Ground-state bootstrap of a pair of quartic oscillators

On the whole of ℝ², with ħ = 1, H = ½(p_x² + p_y²) + V and
  V = 0.25(x⁴ + y⁴) + 3x²y² − 0.1x.
Bound the ground energy E₀ on both sides.

Bounds, including derived ones, are rounded outwards (lower ones down, upper ones up). Widths, growth factors and percentages come from the printed numbers, and keep two significant digits.

Expanded, V = 0.25x⁴ + 3x²y² + 0.25y⁴ − 0.1x. The ground state is invariant under y → −y. The partial derivatives of V are
  V_x = x³ + 6xy² − 0.1
  V_y = 6x²y + y³
Stationarity, ⟨[H, O]⟩ = 0, gives
  O = xp_x: ⟨p_x²⟩ = ⟨x⁴⟩ + 6⟨x²y²⟩ − 0.1⟨x⟩
  O = yp_y: ⟨p_y²⟩ = 6⟨x²y²⟩ + ⟨y⁴⟩
  O = p_x: ⟨x³⟩ + 6⟨xy²⟩ − 0.1 = 0
So E₀ = ⟨ε⟩, with ε = 0.75x⁴ + 9x²y² + 0.75y⁴ − 0.15x.

Every state has ⟨O†O⟩ ≥ 0, and the ground state also has ⟨O†[H, O]⟩ ≥ 0, as O cannot lower its energy. For O = ∂_x + W, with a polynomial W, these are ⟨P⟩ ≥ 0 and ⟨N⟩ ≥ 0, where
  P = xV_x + W² − W_x, N = ½V_xx − 2WV_x + 0.5|∇W|², and likewise in the other variables.

From below:
  O = ∂_x + x: P₁ = x⁴ + 6x²y² + x² − 0.1x − 1
  O = ∂_y + y + 0.1xy: P₂ = 6.01x²y² + y⁴ + 0.2xy² + y² − 0.1x − 1
  ε − 0.5P₁ − 0.5P₂ = 0.25x⁴ + 2.995x²y² + 0.25y⁴ − 0.1xy² − 0.5x² − 0.5y² − 0.05x + 1
This equals 0.68 + Σ vᵀGv, where the positive pivots of G's Gaussian elimination show that it is a sum of squares:
  v = (y², x², x, 1), G = [0.25, 0.2275, 0.0211, −0.26295; 0.2275, 0.25, 0, −0.263; 0.0211, 0, 0.026, −0.025; −0.26295, −0.263, −0.025, 0.32], pivots ≈ 0.25, 0.043, 0.016, 0.019
  v = (xy, y), G = [2.54, −0.0711; −0.0711, 0.0259], pivots ≈ 2.5, 0.024
Hence E₀ ≥ 0.68.

From above:
  O = ∂_x + 2.7x: N₃ = −5.4x⁴ − 32.4x²y² + 1.5x² + 3y² + 0.54x + 3.645
  O = ∂_y + 2.7y: N₄ = −32.4x²y² − 5.4y⁴ + 3x² + 1.5y² + 3.645
  −ε − 0.2N₃ − 0.2N₄ = 0.33x⁴ + 3.96x²y² + 0.33y⁴ − 0.9x² − 0.9y² + 0.042x − 1.458
This equals −2.15 + 3.32x²y² + vᵀGv:
  v = (y², x², x, 1), G = [0.33, 0.32, 0, −0.45; 0.32, 0.33, 0, −0.46; 0, 0, 0.02, 0.021; −0.45, −0.46, 0.021, 0.692], pivots ≈ 0.33, 0.020, 0.020, 0.028
Hence E₀ ≤ 2.15.

Give weight 1 to x and y and weight 2 to each momentum. Both conditions, for all O up to a total weight, and stationarity, for products of two such O, form a semidefinite program in the moments. Its least and greatest ⟨H⟩ bound E₀, and its duals are checked exactly. The width between the bounds is relative to the zero-point energy, E₀ − min V ≈ 1.24.

constraints | free moments | lower | upper | width | seconds
⟨V⟩ with position moments only | 8 | −0.0349 | none | — | 0.01
weight 2, without ⟨O†[H, O]⟩ ≥ 0 | 7 | 0.74 | none | — | 0.01
weight 2 (8 operators) | 10 | 0.74 | 2.05 | 1.1 | 0.03
weight 3 (16 operators) | 20 | 1.1951 | 1.264 | 0.056 | 0.05
weight 4 (30 operators) | 30 | 1.201047 | 1.2026 | 0.0013 | 0.1
weight 5 (50 operators) | 48 | 1.20112022 | 1.2011245 | 3.5×10⁻⁶ | 0.5
weight 6 (80 operators) | 65 | 1.20112067 | 1.20112071 | 3.2×10⁻⁸ | 2

Trial states give E₀ ≤ 1.234 (Hartree product) and E₀ ≤ 1.20112069 (44 oscillator states a variable). The bootstrap's upper bound passes the first at weight 4.

With constraints left out at weight 4, each bound's distance from the opposite end of the best interval, [1.20112067, 1.20112069], grows by the factor in brackets:

restriction | lower | upper
momenta appear in no product | 1.188 (×180) | 2.05 (×570)
no product of two momenta | 1.20076 (×4.9) | 1.2030 (×1.3)
⟨O†O⟩ only without momenta | 0.83 (×5000) | 1.37 (×110)
⟨O†[H, O]⟩ ≥ 0 only to weight 3, stationarity kept | 1.1951 (×82) | 1.264 (×43)
no O of weight 4 acts on y | 1.1990 (×29) | 1.257 (×38)

The same constraints bound other means. The further columns are uncertified.

mean of | certified at weight 4 | a loose optimum at weight 2, without ⟨O†[H, O]⟩ ≥ 0 | Hartree product state
x | [0.0411, 0.0429] | 0.022 | 0.037
x² | [0.3225, 0.3244] | 0.50 | 0.31
y² | [0.3205, 0.3224] | 0.50 | 0.30
x²y² | [0.08311, 0.08366] | 0.00025 | 0.093
x⁴ | [0.3054, 0.3081] | 0.50 | 0.27
p_x² | [0.8023, 0.8037] | 0.50 | 0.82

The covariance of x² and y² is in [−0.0215, −0.0197], so they are anticorrelated. The variance of x is at least 0.32, so the dipole sum rule makes its polarizability at least 4 × 0.32² ≥ 0.409. A Gaussian with variances 0.3 and 0.3, centred at (0.04, 0), gives E₀ ≤ 1.2365, above the best upper bound by 2.9% of the zero-point energy.